Is there a gap in a chain of 4 species with biased exchange?

Each site of an infinite chain has the states |0⟩, |1⟩, |2⟩, |3⟩, and H = Σhᵢ, where hᵢ acts on 2 consecutive sites as 2P₁ + 2P₂ + 3P₃ + P₄ + 3P₅ + 3P₆ + (1/2)P₇, with orthogonal projectors on
P₁: 2|01⟩ − 3|10⟩
P₂: |02⟩ − 2|20⟩
P₃: |03⟩ − 4|30⟩
P₄: 3|12⟩ − |21⟩
P₅: 2|13⟩ − 3|31⟩
P₆: 2|23⟩ − 3|32⟩
P₇: the span of |11⟩, |22⟩, |33⟩
Bound Δ, the infimum of the positive spectrum over all finite defects and domain walls between zero-energy states.

All bounds are rounded outwards (lower ones down, upper ones up). The percentage width comes from the printed bounds, as does the percentage after “at least”, which is rounded down.

The moves conserve the counts N(1), N(2) and N(3). Up to period 3, the repeating pattern on which no term acts is 0.

Upper bounds. H maps a finite defect in such patterns only to other shapes and positions of it, and any positive level among these is at least Δ (z is the Bloch phase per step, tried at ±1). A search of hundreds of defects for low levels gave these examples:
- …000 3 000… only hops, in steps of 1. On it 17H = 51 − 12z − 12z⁻¹. At z = 1 this is 27/17.
- …000 2 000… only hops, in steps of 1. On it 5H = 10 − 4z − 4z⁻¹. At z = 1 this is 2/5.
- …000 1 000… only hops, in steps of 1. On it 13H = 26 − 12z − 12z⁻¹. At z = 1 this is 2/13.

On 3 sites, h₁+h₂ splits the strings on which it acts into connected classes. Those with the lowest nonzero levels are:
011 101 110: [[29,−24,0], [−24,52,−24], [0,−24,49]]/26, characteristic polynomial 676x³ − 3380x² + 4325x − 1114, eigenvalues 0.343, 1.54, 3.12
012 021 102 120 201 210: [[197,−39,−120,0,0,0], [−39,65,0,0,−104,0], [−120,0,232,−104,0,0], [0,0,−104,325,0,−39], [0,−104,0,0,288,−120], [0,0,0,−39,−120,193]]/130, eigenvalues 0, 0.624, 1.03, 2.10, 2.96, …
022 202 220: [[9,−8,0], [−8,20,−8], [0,−8,21]]/10, characteristic polynomial 100x³ − 500x² + 661x − 186, eigenvalues 0.385, 1.61, 3.01
033 303 330: [[23,−24,0], [−24,102,−24], [0,−24,113]]/34, characteristic polynomial 1156x³ − 8092x² + 15319x − 5493, eigenvalues 0.465, 2.59, 3.95
112 121 211 (and 1 more with this spectrum): [[14,−3,0], [−3,10,−3], [0,−3,6]]/10, characteristic polynomial (x − 1)(50x² − 100x + 33), eigenvalues (10 − √34)/10, 1, (10 + √34)/10
113 131 311 (and 3 more with this spectrum): [[37,−36,0], [−36,78,−36], [0,−36,67]]/26, characteristic polynomial 676x³ − 4732x² + 7999x − 2253, eigenvalues 0.351, 2.08, 4.57

A short certificate, checked exactly, is M = 0.88{h₁,h₂} + 0.12{h₂,h₃} + {h₁,h₃} + ΣᵢΣ_P aᵢ(P) g(P) Pᵢ ≥ 0, where h = Σg(P) P:
projector | g | a₁, a₂, a₃ | g − Σa
P₁ | 2 | 0.88, 0.88, 0.1 | 0.14
P₂ | 2 | 0.9, 0.8, 0.16 | 0.14
P₃ | 3 | 0.45, 2.4, 0.01 | 0.14
P₄ | 1 | 0.24, 0.55, 0.07 | 0.14
P₅ | 3 | 0.2, 2.3, 0.36 | 0.14
P₆ | 3 | 1, 1.65, 0.21 | 0.14
P₇ | 1/2 | 0.11, 0.2, 0.05 | 0.14
The anticommutators have total weight 1 at each distance up to 2, as in H², and farther terms commute and have products ≥ 0. So the translates of M add up to at most H² − 0.14H, and Δ ≥ 0.14.

Lower bounds. Let εₘ be the least nonzero level of m consecutive terms with open ends. Terms more than 1 apart commute, so their products are ≥ 0, and ‖h‖ ≤ 3. Squaring the block and adding its translates, as Knabe did, then gives Δ ≥ (mεₘ − 3)/(m − 1), which no length below makes positive. More flexibly, a semidefinite program makes Σᵢⱼhᵢhⱼ/(m − |i − j|) − γΣhᵢ/m + Y⊗1 − 1⊗Y ≥ 0 on the block, where Y acts on the excited states of m − 1 terms, within each class of strings that they connect. Over all translates Y cancels and only distant products are missing, so H² ≥ γH and Δ ≥ γ.
m | largest matrix | εₘ ≥ | in the class of | unknowns in Y | γ | seconds
2 | 6 | 0.3434 | 011 | 9 | 0.0979 | 0.08
3 | 24 | 0.2604 | 0113 | 126 | 0.153846 | 0.2
4 | 60 | 0.2185 | 00113 | – | not run | 0.08
5 | 180 | 0.1960 | 000113 | – | not run | 0.4

What mattered at m = 3. Each version of that inequality is limited by a worst block state (uncertified), whose products at distance 0, 1, … add up to about the best γ, in units of its energy. With Y = 0 it has 19, 45, 36% of its energy on successive terms, whereas Y forces equal shares.
version | % of its energy in the leading parts of h | products by distance | γ
Y = 0 | P₄: 51, P₁: 49, P₂: <1 | 1.493, −1.513, 0.0001 | none
no products beyond distance 1 | P₁: 100 | 2.000, −1.846 | 0.153846
full | P₁: 100 | 2.000, −1.846, ≈0 | 0.153846

So 0.153846 ≤ Δ ≤ 2/13, a width of under 0.001% of the upper bound. The level ε₅ exceeds Δ by at least 27%.